A moment bootstrap for the t–J model on the honeycomb bilayer at n = 3/4

Spin-½ electrons move on an infinite two-dimensional lattice with sites A, B, C and D in each cell, and the operators c are projected so that no site is doubly occupied. Each cell's bonds, with the far end's cell offset in brackets, are of two types:
  α: A–B, C–D, B–A(1,0), D–C(1,0), B–A(0,1), D–C(0,1), with t = 1, J = 1.5
  β (between the layers): A–C, B–D, with t = 0.7, J = 0.73
Each site has four bonds.

  H = Σ_bonds [−t T_ij + J(S_i·S_j − (1/4) n_i n_j)],

with T_ij = Σ_σ (c†_iσ c_jσ + h.c.), n_i = n_i↑ + n_i↓ and S_i the spin at i. There are n = 3/4 electrons per site, or 3 per cell, and e is the ground-state energy per site. Which families of operators raise the lower bound on e most?

Bounds on e are rounded outwards (lower ones down, upper ones up), and a tiny safety margin can shift even round values. Gaps and percentages come from the rounded bounds.

For any operators O_a, the matrix ⟨O_a† O_b⟩ is positive semidefinite. The expectation values (moments) of a ground state averaged over the symmetries of H obey this. So the least energy of all symmetric moments that do, and that have the given density, is a lower bound, which a sum of squares certifies. Sites are named by position, so B10 is site B of cell (1,0). The equation of motion
  [c↑(A11), H] = −[c↑(B01) + c↑(B10) + c↑(B11)] − 0.7 c↑(C11) − 0.375 [n(B01) + n(B10) + n(B11)] c↑(A11) + 0.75([S(B01) + S(B10) + S(B11)]·σ c(A11))↑ + 0.5 n(A11) [c↑(B01) + c↑(B10) + c↑(B11)] − (S(A11)·σ [c(B01) + c(B10) + c(B11)])↑ − 0.1825 n(C11) c↑(A11) + 0.365(S(C11)·σ c(A11))↑ + 0.35 n(A11) c↑(C11) − 0.7(S(A11)·σ c(C11))↑
suggests which O to try, with σ the Pauli matrices.

Positive density matrices on single bonds, kept throughout, give e ≥ −2.2326. At that optimum the amplitudes g = ⟨c†_i↑ c_j↑⟩ around a site have Σg² = 4 × 0.125² ≈ 0.063, within Pauli's limit ⟨n↑⟩(1 − ⟨n↑⟩) = 0.375 × 0.625 ≈ 0.234. Operators are taken from windows: those of radius 0 to 4, counted in bonds, around the sites A00 B00 C00 D00 A01 hold 5, 14, 31, 52 and 81 sites. Taking as O every c_i and c†_i in the largest window gains nothing at this precision. That optimum has Σg² = 4 × 0.125² ≈ 0.063. The site is empty, spin up or spin down with probabilities 0.250, 0.375 and 0.375, and Cauchy–Schwarz limits Σg² to 0.250 × 0.375 ≈ 0.094.

Upper bounds come from trial states. Uncorrelated sites, filled at random, have energy about −0.3677. A Fermi sea with one fixed spin direction on each site (a net spin of 0.12 per site, densities that differ by up to 0.59 on equivalent sites) gives e ≤ −1.0256. Separate strips holding 7/8 of the bonds, in matrix-product states of bond dimension 120, give e ≤ −1.2439. A gap is the distance from a lower bound to −1.2439, relative to the energy −0.3677 + 1.2439 = 0.8762 gained over the uncorrelated sites.

Each round now tries every remaining family and keeps the best. One-site operators fill the window of radius 2, and the others that of radius 1, which has 18 bonds. Here a pair i, j is a bond; l is two bonds from i; ñ_i = n_i − 2/3. Adjoints and all spin components are included. The 5-site ρ is the density matrix of the sites A00 B00 C00 D00 A01. Trials above a size limit were skipped. Each entry is the rise of the rounded lower bound, in percent of the distance 0.9887 from −2.2326 to the upper bound, and 0 stands for anything under 0.05.
family | new moments at first | round 1 | round 2 | round 3 | round 4
{n_i, S_i, c†_i c_j} | 194 | 12.9 | 0.5 | 0.6 | kept
c_i c_j | 48 | 0 | 0 | 0 | 0
ñ_i c_j | 181 | 3.5 | 2.9 | not tried | not tried
S_i c_j | 249 | 62.7 | kept | kept | kept
S_i S_j | 67 | 24.3 | 0 | 0 | 0.4
ñ_i c_l | 398 | 0 | 0.1 | not tried | not tried
S_i c_l | 582 | 0 | 7.0 | kept | kept
S_i S_l | 168 | 0 | 0 | 0 | not tried
5-site ρ | 467 | 53.7 | 5.5 | not tried | not tried
Once S_i c_j is in, the gain from S_i c_l grows from 0% to 7.0%. Most of what 5-site ρ offered in round 1 is also supplied by S_i c_j. Most of what S_i S_j offered in round 1 is also supplied by S_i c_j.

In the ladder each row adds to those above it. The last columns are some uncertified means at one optimum. Sums and limits use their unrounded values.
added | moments | largest matrix | seconds for this solve alone | lower bound | gap | T_ij on α | S_i·S_j on α | n_i n_j on α | T_ij on β | S_i·S_j on β | Σg² | its Cauchy–Schwarz limit
bonds only | 7 | 2 | <0.1 | −2.2326 | 113% | 0.500 | −0.375 | 0.500 | 0.500 | −0.375 | 0.063 | 0.094
c_i | 58 | 81 | 0.1 | −2.2326 | 113% | 0.500 | −0.375 | 0.500 | 0.500 | −0.375 | 0.063 | 0.094
S_i c_j | 307 | 117 | 0.8 | −1.6131 | 42% | 0.341 | −0.259 | 0.564 | 0.226 | −0.184 | 0.025 | 0.094
S_i c_l | 1227 | 173 | 5 | −1.5440 | 34% | 0.336 | −0.240 | 0.571 | 0.223 | −0.116 | 0.024 | 0.094
{n_i, S_i, c†_i c_j} | 1396 | 173 | 5 | −1.5376 | 34% | 0.336 | −0.238 | 0.566 | 0.240 | −0.115 | 0.025 | 0.094
S_i S_j | 1529 | 173 | 5 | −1.5332 | 33% | 0.343 | −0.232 | 0.561 | 0.245 | −0.113 | 0.026 | 0.094
A spin with four neighbours has Σ_j S_i·S_j ≥ −1.5. In the row 'c_i', a site holds a spin with probability 0.750, which allows −1.125, yet the sum is −1.500. The later rows respect this to 0.01.

From the bound −1.5332 after round 4, leaving out S_i c_j costs 0.1044; c_i costs 0.0784; S_i c_l costs 0.0494; {n_i, S_i, c†_i c_j} costs 0.0108; S_i S_j costs 0.0044.

The gap 0.2893 of the best bound splits among the terms of H by the difference of their uncertified means:
term | coefficient per site | mean in the bound | in the best trial state | part of the gap
T_ij on α bonds | −1.5 | 0.343 | 0.280 | 0.095
S_i·S_j on α bonds | 2.25 | −0.232 | −0.145 | 0.196
n_i n_j on α bonds | −0.5625 | 0.561 | 0.539 | 0.012
T_ij on β bonds | −0.35 | 0.245 | 0.211 | 0.012
S_i·S_j on β bonds | 0.365 | −0.113 | −0.190 | −0.028
n_i n_j on β bonds | −73/800 | 0.592 | 0.575 | 0.002

Result: −1.5332 ≤ e ≤ −1.2439, a gap of 33%. The best mean-field energy found, −1.0256, is too high by 0.2183 to 0.5076.